The saturation field of the spin-(3/2, ½) Heisenberg dimerized J₁–J₂ chain

Each cell n ∈ ℤ has spins aₙ and bₙ of lengths 3/2 and ½ (ħ = 1), and

H = H₀ − h Sᶻ_total, with H₀ = Σₙ [−aₙ·bₙ + 2 bₙ·aₙ₊₁ + 0.75 (aₙ·aₙ₊₁ + bₙ·bₙ₊₁)].

Bracket h_sat, the least h at which the polarized state is a ground state.

Bounds are rounded outwards (lower ones down, upper ones up), but values after ≈ are rounded to the nearest.

The polarized state has ⟨H₀⟩ = −3/4 + 2 × 3/4 + 0.75 × 9/4 + 0.75 × 1/4 = 2.625 per cell. A magnon (one spin lowered by a step) of momentum k costs an eigenvalue of h + T, where the Hermitian matrix T has

T_aa = −2.75 + 2.25 cos k, T_bb = −2.25 + 0.75 cos k, T_ab = √3 (−0.5 + e^(−ik)).

With u = cos k, det(h + T) = h² + 3uh − 5h + 1.6875u² − 4.125u + 2.4375. This is h(h − 2) at k = 0 and h² − 8h + 8.25 at k = π. Over all k, the largest root in h occurs at k = π. Below it a magnon lowers the energy, so h_sat ≥ h₁ = (8 + √31)/2 ≈ 6.78388.

For each spin let ν = s − Sᶻ and β = S⁺/√(2s). Then, summing the quadratic form over sites, H = const + β†(h + T)β + V, with

V = Σₙ [−ν(aₙ)ν(bₙ) + 2 ν(bₙ)ν(aₙ₊₁) + 0.75 [ν(aₙ)ν(aₙ₊₁) + ν(bₙ)ν(bₙ₊₁)] + (h − 2.75) ν(aₙ)(ν(aₙ) − 1)/3].

Magnons attract through ν(aₙ)ν(bₙ), so h₁ might not suffice.

From above, H is the sum of the translates of

K = −a₂·b₂ + b₁·a₂ + b₂·a₃ + (3/4) (a₂·a₃ + b₁·b₂) − h[(1/2) (aᶻ₂ + aᶻ₃ + bᶻ₁ + bᶻ₂)],

whose polarized state lies below all its states with 1, 2, 3 and 4 magnons beyond h ≈ 6.7899, 5.929, 5.073 and 4.224 respectively (no larger number needs more than the highest of these), so h_sat ≤ 6.7899. Adding to K the best terms that cancel between translates gives 6.78389.

So 6.78388 ≤ h_sat ≤ 6.78389, which is within 0.00001 of h₁. The upper bound comes from K with the best terms added, by a separate certificate that is not printed.

With coupling g on aₙ·aₙ₊₁ + bₙ·bₙ₊₁, the cluster b₁…a₄ confirms each h₁ as h_sat to 0.00001:

g | h₁ | reached at
0.375 | (10 + √109)/4 ≈ 5.1101 | k = π
1.125 | (22 + √157)/4 ≈ 8.6325 | k = π
1.5 | 7 + √13 ≈ 10.6056 | k = π
2.25 | (20 + √91)/2 ≈ 14.7697 | k = π
3 | 13 + √37 ≈ 19.0828 | k = π